A moment hierarchy for spins 3/2 on a hexacapped hexagonal bipyramid

All 14 sites have spin s = 3/2. H = Σ J Sᵢ·Sⱼ over 36 bonds:
J = 1 on the path 1–2–…–6, 1–6, 1–7, 1–12, 1–13, 1–14, 2–7, 2–8, 2–13, 2–14, 3–8, 3–9, 3–13, 3–14, 4–9, 4–10, 4–13, 4–14, 5–10, 5–11, 5–13, 5–14, 6–11, 6–12, 6–13, 6–14, 7–13, 8–14, 9–13, 10–14, 11–13, 12–14
It has 2.7×10⁸ states and 12 site symmetries. Enclose its ground-state energy E₀.

Bounds are rounded outwards (lower ones down, upper ones up). Gaps and percentages come from the printed bounds.

Luttinger–Tisza. As a matrix, J + diag(μ) ⪰ 0 for μ = 2 on {1…6}, 1 on {7…12} and 3 on {13,14}. Then H + ½Σ μSᵢ² is a sum of squares, and E₀ ≥ −½Σ μ s(s+1) = −½(6×2×3.75 + 6×1×3.75 + 2×3×3.75) ≥ −45.000. With s² instead, unentangled states have ⟨H⟩ ≥ −27.000.

Or split H into solvable pieces and their symmetry images, and add up the minima. S(A) sums the spins on the sites A:
  0.5 S(1,2,7,13)² ≥ 0 [6 images]
Subtract the squares' s(s+1) terms, 12×3.75 = 45. So E₀ ≥ −45.

From above, couple spins of sizes a and b to c (a ⊗ b → c), step by step. In a coupled state Sᵢ acts as gᵢS(A) (projection theorem), with g = 1 at first. Joining A to B adds the energy K times the product S(A)·S(B), where K = Σ J gᵢgⱼ over the bonds between them:
  Align S(1,6) to 3: g = 1/2, inner bonds 1×2.25 = 2.25.
  Align S(3,4) to 3: g = 1/2, inner bonds 1×2.25 = 2.25.
  Align S(7,8) to 3: g = 1/2.
  Align S(10,11) to 3: g = 1/2.
  Align S(13,14) to 3: g = 1/2.
  S(1,6) with S₁₂, 3 ⊗ 3/2 → 3/2: product (3.75 − 12 − 3.75)/2 = −6, K = 2×1×(1/2) = 1, energy −6; g scales by (12 − 6)/3.75 = 8/5 and −3/5.
  S₂ with S(7,8), 3/2 ⊗ 3 → 3/2: product (3.75 − 3.75 − 12)/2 = −6, K = 2×1×(1/2) = 1, energy −6; g scales by (3.75 − 6)/3.75 = −3/5 and 8/5.
  S₅ with S(10,11), 3/2 ⊗ 3 → 3/2: product (3.75 − 3.75 − 12)/2 = −6, K = 2×1×(1/2) = 1, energy −6; g scales by (3.75 − 6)/3.75 = −3/5 and 8/5.
  S(2,7,8) with S(5,10,11), 3/2 ⊗ 3/2 → 0: product (0 − 3.75 − 3.75)/2 = −3.75, K = 0, energy 0.
  S(3,4) with S₉, 3 ⊗ 3/2 → 3/2: product (3.75 − 12 − 3.75)/2 = −6, K = 2×1×(1/2) = 1, energy −6; g scales by (12 − 6)/3.75 = 8/5 and −3/5.
  S(1,6,12) with S(3,4,9), 3/2 ⊗ 3/2 → 3: product (12 − 3.75 − 3.75)/2 = 2.25, K = 0, energy 0; g scales by 1/2 and 1/2.
  S(1,3,4,6,9,12) with S(13,14), 3 ⊗ 3 → 0: product (0 − 12 − 12)/2 = −12, K = 8×1×(2/5)×(1/2) + 2×1×(−3/10)×(1/2) = 1.3, energy −15.6.
So E₀ ≤ 2×2.25 − 4×6 − 15.6 = −35.1, with S = 0.

Matrix-product states of spin 3 keeping 10, 30, 100 and 300 multiplets (18 s) certify E₀ ≤ −36.246, −36.807, −36.988 and −37.026. From below, minimize ⟨H⟩ over moments that obey ⟨O†O⟩ ≥ 0 for O in a growing span of operators, and two commutator conditions that any ground state meets. Quadratics are Sᵢ·Sⱼ, Sᵢ×Sⱼ and the symmetric traceless tensors SᵢᵃSⱼᵇ (also with i = j). Gaps are relative to the best trial energy, −37.026:
  the identity and the 14 spins, which is Luttinger–Tisza with the best μ (13 moments, <0.1 s): E₀ ≥ −45.000, gap 22%
  + quadratics on the 36 bonds (193 moments, 0.1 s): E₀ ≥ −39.066, gap 5.5%
  + quadratics on 88 pairs within distance 2 (412 moments, 0.4 s): E₀ ≥ −38.585, gap 4.2%
  + quadratics on all 91 pairs (412 moments, 0.4 s): E₀ ≥ −38.574, gap 4.2%
  + ⟨[H, Sᵢ·Sⱼ×Sₖ]⟩ = 0 (412 moments, 0.5 s): E₀ ≥ −38.539, gap 4.1%
  + ⟨[O†, [H, O]]⟩ ≥ 0 (412 moments, 2 s): E₀ ≥ −38.412, gap 3.7%
So −2.7438 ≤ E₀/14 ≤ −2.6447. Entanglement gains at least −27 + 37.026 = 10.026, and the enclosure's width, 1.386, is 14% of that.

The quadratics gain 6.426 in reaching −38.574. That bound falls to −40.283 (27% of the gain lost) without Sᵢ·Sⱼ, falls to −44.642 (94% of the gain lost) without Sᵢ×Sⱼ and falls to −38.584 (under 1% of the gain lost) without the tensors.

Uncertified mean ⟨Sᵢ·Sⱼ⟩ in the last relaxation (trial state in brackets), for 60 of the 91 pairs:
  distance 1: 0.01 (1.47) on 6 pairs like 1–2, −1.88 (−2.46) on 12 pairs like 1–7, −1.19 (−2.06) on 12 pairs like 1–13, −0.28 (1.40) on 6 pairs like 7–13
  distance 2: 0.58 (1.25) on 6 pairs like 1–3, 0.44 (1.52) on 3 pairs like 1–4, 0.22 (−0.93) on 12 pairs like 1–8
  distance 3: −0.37 (1.48) on 3 pairs like 7–10
The pieces' gap of 22% arises as the trial state's unrounded correlations give 0.5 S(1,2,7,13)² ≈ 1.3 against 0.

With ⟨H⟩ at most the trial energy, quadratics and commutators certify that in any ground state ⟨Sᵢ·Sⱼ⟩, averaged over the 6 pairs like 1–2, is in [−2.43, 1.91], which leaves its sign open. Likewise S(S+1) ≤ 36.8, so the total spin is at most 5.